Necessary and sufficient conditions for the well r⁴e^(−r) to bind

In the continuum in three dimensions, H = −∇² − g v(r) (ħ = 1, mass ½), with v(r) = r⁴e^(−r). For angular momenta ℓ = 0, 1, 2, 3, 5, 6 and 8, bound the coupling at which the first bound state appears.

Bounds and their coefficients are rounded outwards (lower bounds down, sufficient couplings up). The table of lower bounds and the errors come from the printed numbers.

With t = ln r and λ = ℓ + ½, a sector binds exactly when some w(t), which stands for √r times the radial function, has ∫(w′² + λ²w²) dt < g∫q w² dt, where q = r²v. Hölder's inequality and the sharp Sobolev inequality on the line then require g^p I(p) ≥ C(2λ)^(2p−1), with I(p) = ∫q^p dt and C = p^p Γ(p)²/((p − 1)^(p−1) Γ(2p)) (Glaser–Martin–Grosse–Thirring). p = 1 is Bargmann's condition.

I(1) = ∫ r⁵e^(−r) dr = 120, so g ≥ λ/60
I(5/4) = ∫ r^(13/2) e^(−5r/4) dr = 88.5620736√5 √π ≈ 351.000, so g ≥ 0.023720λ^(6/5)
I(3/2) = ∫ r⁸e^(−3r/2) dr = 2293760/2187 ≈ 1048.82, so g ≥ 0.024738λ^(4/3)
I(2) = ∫ r¹¹e^(−2r) dr = 155925/16 = 9745.3125, so g ≥ 0.023393λ^(3/2)
I(3) = ∫ r¹⁷e^(−3r) dr ≈ 918091, so g ≥ 0.019867λ^(5/3)
I(4) = ∫ r²³e^(−4r) dr ≈ 9.18448×10⁷, so g ≥ 0.017527λ^(7/4)
I(6) = ∫ r³⁵e^(−6r) dr ≈ 1.00182×10¹², so g ≥ 0.014915λ^(11/6)
p → ∞ is Hardy's bound. q peaks at r ≈ 6.00, where dq/dr = r⁵(6 − r)e^(−r) vanishes, and q ≤ 241937/2092 gives g ≥ 0.0086468λ².

The resulting lower bounds on g are:
ℓ | p = 1 | 5/4 | 3/2 | 2 | 3 | 4 | 6 | ∞
0 | 0.00833 | 0.010324 | 0.00981 | 0.00827 | 0.00625 | 0.00521 | 0.00418 | 0.00216
1 | 0.0250 | 0.0385 | 0.04247 | 0.04297 | 0.0390 | 0.0356 | 0.0313 | 0.0194
2 | 0.0416 | 0.0712 | 0.0839 | 0.09246 | 0.0914 | 0.0871 | 0.0800 | 0.0540
3 | 0.0583 | 0.106 | 0.131 | 0.1531 | 0.16029 | 0.1569 | 0.148 | 0.105
5 | 0.0916 | 0.183 | 0.240 | 0.301 | 0.3404 | 0.34621 | 0.3395 | 0.261
6 | 0.108 | 0.224 | 0.300 | 0.387 | 0.449 | 0.4637 | 0.4612 | 0.365
8 | 0.141 | 0.309 | 0.429 | 0.579 | 0.703 | 0.741 | 0.75432 | 0.624

Martin's s-wave condition is g² ∫v dr ∫r²v dr ≥ 1. Here ∫v dr = 24 and ∫r²v dr = 720, so g ≥ 0.0076.

Any trial w gives a sufficient coupling, the left side's integral over the right's. Calogero's has a kink at r = R, and the Sobolev optimizers are smooth.
ℓ = 0: √min(r/R, R/r) with R = 5.7 gives 1/88.422, or 0.01131. √sech(ln(r/5.6)) gives (3π/8)/111.081, or 0.01061.
ℓ = 1: min(r/R, R/r)^(3/2) with R = 5.9 gives 3/55.347, or 0.0543. sech(3 ln(r/5.7)/2) gives 4/91.5653, or 0.04369.
ℓ = 2: min(r/R, R/r)^(5/2) with R = 5.9 gives 5/39.191, or 0.1276. sech(5 ln(r/5.8)/2) gives (20/3)/70.8666, or 0.09408.
ℓ = 3: min(r/R, R/r)^(7/2) with R = 5.9 gives 7/29.962, or 0.234. sech²(7 ln(r/5.8)/4) gives (56/5)/69.7002, or 0.16069.
ℓ = 5: min(r/R, R/r)^(11/2) with R = 5.9 gives 11/20.103, or 0.548. sech³(11 ln(r/5.9)/6) gives (704/35)/58.0423, or 0.346546.
ℓ = 6: min(r/R, R/r)^(13/2) with R = 5.9 gives 13/17.210, or 0.756. sech³(13 ln(r/5.9)/6) gives (832/35)/50.9726, or 0.4664.
ℓ = 8: min(r/R, R/r)^(17/2) with R = 6 gives 17/13.339, or 1.275. sech⁵(17 ln(r/5.9)/10) gives (8704/231)/49.9049, or 0.75503.

A validated node count gives the true thresholds, and relative errors are measured from the middle of its interval. The table has them for the better upper bound and for the best finite p above. Its last columns share out the latter's loss, unless that is negligible, between the two inequalities, in the true state (uncertified).
ℓ | between | upper bound's error | p | its error | Hölder's share | Sobolev's
0 | 0.0103470 and 0.0103471 | 2.5% | 5/4 | 0.22% | 89% | 11%
1 | 0.043439 and 0.043440 | 0.58% | 2 | 1.1% | 69% | 31%
2 | 0.093446 and 0.093447 | 0.68% | 2 | 1.1% | 60% | 40%
3 | 0.160568 and 0.160569 | 0.076% | 3 | 0.17% | 73% | 27%
5 | 0.3464564 and 0.3464565 | 0.026% | 4 | 0.071% | 75% | 25%
6 | 0.46528 and 0.46529 | 0.24% | 4 | 0.34% | 57% | 43%
8 | 0.754758 and 0.754759 | 0.036% | 6 | 0.058% | 64% | 36%